Does a four-body molecule of mass ratio 2 lie below its two atoms?

In the 3D continuum and in atomic units, two particles of mass 2 and charge 1 and two of mass 1 and charge −1 interact by Coulomb forces alone. No exchange symmetry is imposed. Bound E, the bottom of the spectrum at zero total momentum.

Final and intermediate bounds are rounded outwards (lower ones down, upper ones up), with their coefficients rounded in the safe direction. Gaps come from the printed bounds.

1. Hylleraas and Ore's state. Call the positive particles 3 and 4, a distance R apart. Take ψ = φ + χ, with φ = exp(−(8r₁₃ + r₁₄ + 8r₂₄ + r₂₃)/2) and χ the same with 1 and 2 swapped. ψ is also unchanged by swapping 3 with 4, or (1, 2) with (3, 4). So the two repulsions, the four attractions and the four ⟨p²⟩ are each equal, and χ² counts as φ². At fixed R the integrals over 1 and 2 factor into convolutions, here divided by 4π.
For φ², in units of 2/250047, e^(−8r) with e^(−r) gives f = −(32/R − 504)e^(−R) + (32/R + 63)e^(−8R). A factor 1/r on the first gives g = −(63/R − 3969/2)e^(−R) + (63/R)e^(−8R) and one on the second gives h = (504/R)e^(−R) − (504/R + 3969/2)e^(−8R).
The norm is ∫f²R² ≈ 56328.80, each repulsion is ∫f²R = 13200257/256 + 1024·ln(81/32) ≈ 52514.51, and the attractions are ∫fgR² ≈ 228404.5 and ∫fhR² ≈ 52878.86. By parts, each p² gives (8∫fgR² + ∫fhR²)/2 ≈ 940057.
For φχ, in units of 1/1458, e^(−9r/2) with e^(−9r/2) gives f = (4 + 18R + 27R²)e^(−9R/2). A factor 1/r on the first gives g = (18 + 81R)e^(−9R/2).
The norm is ∫f²R² = 176/243, each repulsion is ∫f²R = 400/243, and the attractions are ∫fgR² = 56/27. With θ the angle at 1, ∇₁φ·∇₁χ = (4 + (65/4)·cos θ)φχ, and by parts 1 + cos θ averages like 4/(9r₁₃). So each p² gives (65/9)∫fgR² − (49/4)∫f²R² = 1484/243.
Adding them with the weights 1 and (343/4)², the squared ratio of their units, ⟨pᵢ²⟩ ≤ 15.9756 for all four, and the four attractions less the two repulsions are at least 8.01780. As Σ 1/(2mᵢ) = 3/2, the best dilation gives E ≤ −8.01780²/(4·(3/2)·15.9756) ≤ −0.6706.

2. Equal shares. Drop the repulsions, and let each particle split its kinetic energy equally among its attractive pairs. Each of the 4 pairs is a hydrogen atom, ak² − 1/r ≥ −1/(4a), where k is conjugate to r and a = 1/8 + 1/4 = 3/8. So E ≥ −4/(4·(3/8)) = −8/3 ≥ −2.6667.

3. Tuned shares. Write the momenta as Q/2 + uᵢ for the positive particles and −Q/2 + vⱼ for the negative ones, where Σ uᵢ = Σ vⱼ = 0. Let S = Σ uᵢ² and S′ = Σ vⱼ². The commutators of rᵢⱼ with uᵢ, −vⱼ and Q are 1/2, 1/2 and 1 times the canonical one. The kinetic energy is S/4 + S′/2 + 3Q²/8. Since (1/2)·0.482 + (1/2)·0.682 + 0.418 = 1, k = 0.482uᵢ − 0.682vⱼ + 0.418Q is conjugate to rᵢⱼ, and Σ k² ≤ 0.46465S + 0.93025S′ + 0.69890Q². With a = 0.536, aΣ k² is at most the kinetic energy, term by term, so E ≥ −4/(4·0.536) = −125/67 ≥ −1.8657.

4. Onsager's argument. Split 1/r = w + s with s = δ/(e^(δr) − 1). At wavenumber cδ, w's Fourier transform is proportional to 1/c² − Σ 2n/(n² + c²)², which is positive (Mathieu). So Σ qᵢqⱼw ≥ 0 with i = j included, and w(0) = δ/2. The w terms of all pairs are at least −(2 + 2)δ/4. Of the s terms keep only the attractions, with the last step's a and Hulthén's ak² − s ≥ −(1 − aδ)²/(4a):
E ≥ −4(1 − 0.536δ)²/(4·0.536) − δ ≥ −1.8657 + δ − 0.536δ². At δ = 0.93, E ≥ −1.3993.

Result: −1.3993 ≤ E ≤ −0.6706. Relative to the binding of two separate atoms, 2/3, the gaps are 299% (equal shares), 179% (tuned shares) and 109% (Onsager). Two separate atoms of reduced mass 2/3 have the energy −2/3. The trial state is at least 0.59% lower, so the system can't split that way (an ion and a free particle aren't examined). Both energies scale with the reduced mass, so that holds at every mass ratio.